Bounds on He₃H₂⁶⁺ (centred square, R = 2.5 bohr) carried over from other molecules

Two electrons move in the continuum around fixed nuclei: He(2), H(1), He(3) and H(2) go round a square, at a distance R from He(1) at its centre, where R = 2.5. In atomic units Ĥ = h₁ + h₂ + 1/r₁₂, with h = −∇²/2 − 2/r_He(1) − 2/r_He(2) − 1/r_H(1) − 2/r_He(3) − 1/r_H(2). Energies omit the nuclear repulsion, 2·2/2.5 + 2·4/2.5 + 4·2/3.5355 + 1/5 + 4/5 ≈ 8.063. The point group is D2h, with He(1) at (0, 0, 0), He(2) at (2.50, 0, 0) and H(1) at (0, 2.50, 0) and the others placed by symmetry. How well do certified results for other charges and sizes bound the energy E of its lowest singlet and triplet, with no new integral?

Bounds are rounded outwards (lower ones down, upper ones up), with L/κ and its weighted sum rounded down. Percentages come from the printed numbers.

Let another molecule have the certified lower bound L, and fit on some of these centres when enlarged κ times. Scaling gives κT − ΣZ/r + 1/r₁₂ ≥ L/κ with its charges Z, where T is the kinetic energy. Averaging over equivalent placings shares those charges out. From a library of solved molecules of comparable charge and size, a linear program picks some, with weights w that use no more repulsion than Ĥ has (Σw ≤ 1), and leave a share t = 1 − Σwκ ≥ 0 of T. If charges totalling z are missing once w is rounded down, they and tT are bounded like a hydrogenic atom, which costs z²/t for singlets and 5z²/(8t) for triplets. Then E is at least Σ wL/κ less that cost. Each row names a molecule, its charges and the centres that it is put on, and κ is the first two centres' distance here over that in the molecule (rounded up if irrational). The linear program is run with molecules of up to two, four and then five centres, and a run is left out if it closes under a tenth of the remaining gap to the direct upper bound below.

singlets of diatomics | L | κ | Z at He(1) | Z at He(2) | Z at H(1) | L/κ | w
BLi⁶⁺ (5, 3) on He(2), He(1) | −24.434 | 2.5/2.5 = 1 | 3 | 2.5 | 0 | −24.434 | 0.5
NH⁶⁺ (7, 1) on He(2), He(1) | −45.582 | 2.5/2.5 = 1 | 1 | 3.5 | 0 | −45.582 | 3/14
NH⁶⁺ (7, 1) on H(1), He(1) | −45.582 | 2.5/2.5 = 1 | 1 | 0 | 3.5 | −45.582 | 2/7
weighted sum |  | 1 | 2 | 2 | 1 | −35.0080 | 1

No charge is missing, so E ≥ −35.0080.

singlets of up to five centres | L | κ | Z at He(1) | Z at He(2) | Z at H(1) | L/κ | w
Be₃¹⁰⁺ (4, 4, 4) on He(2), He(1), He(3) | −27.140 | 2.5/1.25 = 2 | 4 | 4 | 0 | −13.570 | 0.125
Be₂⁶⁺ (4, 4) on He(1), He(2) | −18.805 | 2.5/2.5 = 1 | 4 | 2 | 0 | −18.805 | 0.25
He₄H⁷⁺ (1, 2, 2, 2, 2) on He(1), He(2), H(1), He(3), H(2) | −7.796 | 2.5/2.5 = 1 | 1 | 2 | 2 | −7.796 | 0.5
weighted sum |  | 1 | 2 | 2 | 1 | −10.2955 | 0.875

No charge is missing, so E ≥ −10.2955. From above, the library's best singlet trial function for this shape, that of LiH₄⁵⁺ (3, 1, 1, 1, 1) on He(1), He(2), H(1), He(3), H(2), with κ = 5/3, has T ≤ 7.302, 1/r₁₂ ≤ 1.570 and Σ1/r ≥ 5.376 at He(1) and 1.339 at He(2)/H(1)/He(3)/H(2), so E ≤ 7.302/(5/3)² + (1.570 − 2·5.376 − 6·1.339)/(5/3) ≤ −7.700.

triplets of diatomics | L | κ | Z at He(1) | Z at He(2) | Z at H(1) | L/κ | w
BLi⁶⁺ (5, 3) on He(2), He(1) | −19.815 | 2.5/2.5 = 1 | 3 | 2.5 | 0 | −19.815 | 0.5
NH⁶⁺ (7, 1) on He(2), He(1) | −30.191 | 2.5/2.5 = 1 | 1 | 3.5 | 0 | −30.191 | 3/14
NH⁶⁺ (7, 1) on H(1), He(1) | −30.191 | 2.5/2.5 = 1 | 1 | 0 | 3.5 | −30.191 | 2/7
weighted sum |  | 1 | 2 | 2 | 1 | −25.0030 | 1

No charge is missing, so E ≥ −25.0030.

triplets of up to five centres | L | κ | Z at He(1) | Z at He(2) | Z at H(1) | L/κ | w
Be₃¹⁰⁺ (4, 4, 4) on He(2), He(1), He(3) | −26.610 | 2.5/1.25 = 2 | 4 | 4 | 0 | −13.305 | 0.125
Be₂⁶⁺ (4, 4) on He(1), He(2) | −18.805 | 2.5/2.5 = 1 | 4 | 2 | 0 | −18.805 | 0.25
He₄H⁷⁺ (1, 2, 2, 2, 2) on He(1), He(2), H(1), He(3), H(2) | −7.764 | 2.5/2.5 = 1 | 1 | 2 | 2 | −7.764 | 0.5
weighted sum |  | 1 | 2 | 2 | 1 | −10.2464 | 0.875

No charge is missing, so E ≥ −10.2464. From above, the library's best triplet trial function for this shape, that of He₂H₃⁵⁺ (1, 2, 1, 2, 1) on He(1), He(2), H(1), He(3), H(2), with κ = 1, has T ≤ 3.864, 1/r₁₂ ≤ 0.212 and Σ1/r ≥ 0.855 at He(1), 2.156 at He(2)/He(3) and 0.580 at H(1)/H(2), so E ≤ 3.864 + (0.212 − 2·0.855 − 4·2.156 − 2·0.580) ≤ −7.418.

Solving this system directly shows the losses. In brackets is each bound's distance from the direct upper bound, relative to the ionization energy (the ion's ground energy, from a separate trial function, less this level's upper bound: −4.413 + 7.925 = 3.512 for ¹Ag, −4.413 + 7.818 = 3.405 for ³B₃u):

spin | direct enclosure | direct, without electron repulsion | carried lower bounds | carried upper bound
singlet | [−7.92683, −7.92501] | −8.842 (26%) | −35.0080 (771%), −10.2955 (67%) | −7.700 (6.4%)
triplet | [−7.819365, −7.818949] | −8.235 (12%) | −25.0030 (505%), −10.2464 (71%) | −7.418 (12%)